A one-dimensional mixture of three Bose gases and one Fermi gas with contact repulsion

Spinless particles fill an infinite line, with ħ = 1, total density 1 and pair potentials λc δ(x − x′). We bound the ground-state energy per particle, E, at λ = 0.05, 0.2, 0.5 and 10.

Species | Density | Mass | c with A | c with B | c with C | c with D
A (boson) | 0.2 | 1 | 2 | 2 | 2 | 0
B (boson) | 0.1 | 1 | 2 | 2 | 1 | 2
C (boson) | 0.3 | 2 | 2 | 1 | 2 | 1
D (fermion) | 0.4 | 4 | 0 | 2 | 1 | –

Bounds on E and e(γ) are rounded outwards (lower ones down, upper ones up). Gaps come from the printed numbers.

A Lieb–Liniger gas of density n, inverse mass μ and coupling g has the energy density μn³e(γ)/2, with γ = g/(μn). Here e rises from γ at weak coupling to π²/3, and is enclosed from its integral equation, at the unrounded γ. The lowest state of any symmetry is bosonic, so this is a lower bound for any set of species that share μ and g. Split H into such pieces, where the μ's of those that hold a species add to at most its 1/mass, and the g's of those that hold a pair to at most its λc. The pieces' energies add to a lower bound. Like fermions never meet, so their coupling counts as ∞.

λ | Piece | n | μ | g | γ | e(γ) ≥ | Energy
0.05 | ABC | 0.6 | 0.38 | 0.05 | 0.219 | 0.1788 | 0.00734
0.05 | AB | 0.3 | 0.51 | 0.033 | 0.216 | 0.1761 | 0.00121
0.05 | AC | 0.5 | 0.11 | 0.017 | 0.309 | 0.2423 | 0.00167
0.05 | BD | 0.5 | 0.0033 | 0.017 | 10.3 | 2.331 | 0.00048
0.05 | CD | 0.7 | 0.01 | 0.0325 | 4.64 | 1.707 | 0.00293
0.05 | D | 0.4 | 0.2367 | ∞ | ∞ | 3.289 | 0.02491
So E ≥ 0.0385. Unused coupling: AB 0.017, AC 0.033, BD 0.083, CC 0.0005, CD 0.0175.
0.2 | BCD | 0.8 | 0.11 | 0.2 | 2.27 | 1.141 | 0.0321
0.2 | AB | 0.3 | 0.61 | 0.2 | 1.09 | 0.6837 | 0.0056
0.2 | AC | 0.5 | 0.39 | 0.2 | 1.03 | 0.6516 | 0.0159
0.2 | D | 0.4 | 0.14 | ∞ | ∞ | 3.289 | 0.0147
So E ≥ 0.068. Unused coupling: AB 0.2, AC 0.2, BD 0.2.
0.5 | BCD | 0.8 | 0.215 | 0.5 | 2.91 | 1.327 | 0.0730
0.5 | AB | 0.3 | 0.71 | 0.5 | 2.35 | 1.164 | 0.0112
0.5 | AC | 0.5 | 0.285 | 0.5 | 3.51 | 1.477 | 0.0263
0.5 | D | 0.4 | 0.035 | ∞ | ∞ | 3.289 | 0.0037
So E ≥ 0.114. Unused coupling: AB 0.5, AC 0.5, BD 0.5.
10 | ABC | 0.6 | 0.25 | 3.6 | 24.0 | 2.806 | 0.0758
10 | BCD | 0.8 | 0.25 | 6.4 | 32.0 | 2.915 | 0.1866
10 | AB | 0.3 | 0.5 | 10 | 66.7 | 3.101 | 0.0209
10 | A | 0.2 | 0.25 | 6.4 | 128 | 3.189 | 0.0032
So E ≥ 0.286. Unused coupling: AB 6.4, AC 16.4, BD 13.6, CC 10, CD 3.6.

From above, a group of species shares one Lieb–Liniger wavefunction, with μ averaged over its particles and g over its pairs. Groups that overlap are independent, and add the mean field λc n n′ for each two of their species. Separate domains divide the line; n is then the density inside one, and its energy is weighted by its share.

λ | Group | Domain (share) | n | μ | g | γ | e(γ) ≤ | Energy
0.05 | ABC | 1 (1) | 0.6 | 0.75 | 11/120 | 0.204 | 0.1674 | 0.01356
0.05 | D | 1 (1) | 0.4 | 0.25 | ∞ | ∞ | 3.290 | 0.02632
Mean field adds 0.01000, so E ≤ 0.0499.
0.2 | AC | 1 (0.89) | 50/89 | 0.7 | 0.4 | 1.02 | 0.6476 | 0.0358
0.2 | D | 1 (0.89) | 40/89 | 0.25 | ∞ | ∞ | 3.290 | 0.0332
0.2 | B | 2 (0.11) | 10/11 | 1 | 0.4 | 0.440 | 0.3286 | 0.0136
Mean field adds 0.0270, so E ≤ 0.110.
0.5 | A | 1 (0.59) | 20/59 | 1 | 1 | 2.95 | 1.339 | 0.0154
0.5 | D | 1 (0.59) | 40/59 | 0.25 | ∞ | ∞ | 3.290 | 0.0756
0.5 | B | 2 (0.41) | 10/41 | 1 | 1 | 4.10 | 1.605 | 0.0048
0.5 | C | 2 (0.41) | 30/41 | 0.5 | 1 | 2.73 | 1.280 | 0.0514
Mean field adds 0.0366, so E ≤ 0.184.
10 | A | 1 (0.47) | 20/47 | 1 | 20 | 47.0 | 3.028 | 0.0548
10 | D | 1 (0.47) | 40/47 | 0.25 | ∞ | ∞ | 3.290 | 0.1191
10 | B | 2 (0.15) | 2/3 | 1 | 20 | 30.0 | 2.894 | 0.0643
10 | C | 3 (0.38) | 15/19 | 0.5 | 20 | 50.7 | 3.046 | 0.1424
So E ≤ 0.381.

Method | λ = 0.05 | λ = 0.2 | λ = 0.5 | λ = 10
E ≥, pieces of one species (0.03 s per λ) | 0.0312 | 0.039 | 0.048 | 0.062
E ≥, pieces of up to two species (0.09 s) | 0.0367 | 0.061 | 0.098 | 0.211
E ≥, pieces of up to three species (0.1 s) | 0.0385 | 0.068 | 0.114 | 0.286
E ≥, pieces of up to four species (0.1 s) | 0.0385 | 0.068 | 0.114 | 0.286
E ≤, all independent | 0.0508 | 0.118 | 0.244 | 3.963
E ≤, one group | 0.9048 | 0.905 | 0.905 | 0.905
E ≤, all apart | 0.1069 | 0.207 | 0.324 | 0.744
E ≤, best grouping | 0.0499 | 0.110 | 0.184 | 0.381
best gap/upper bound | 23% | 38% | 38% | 25%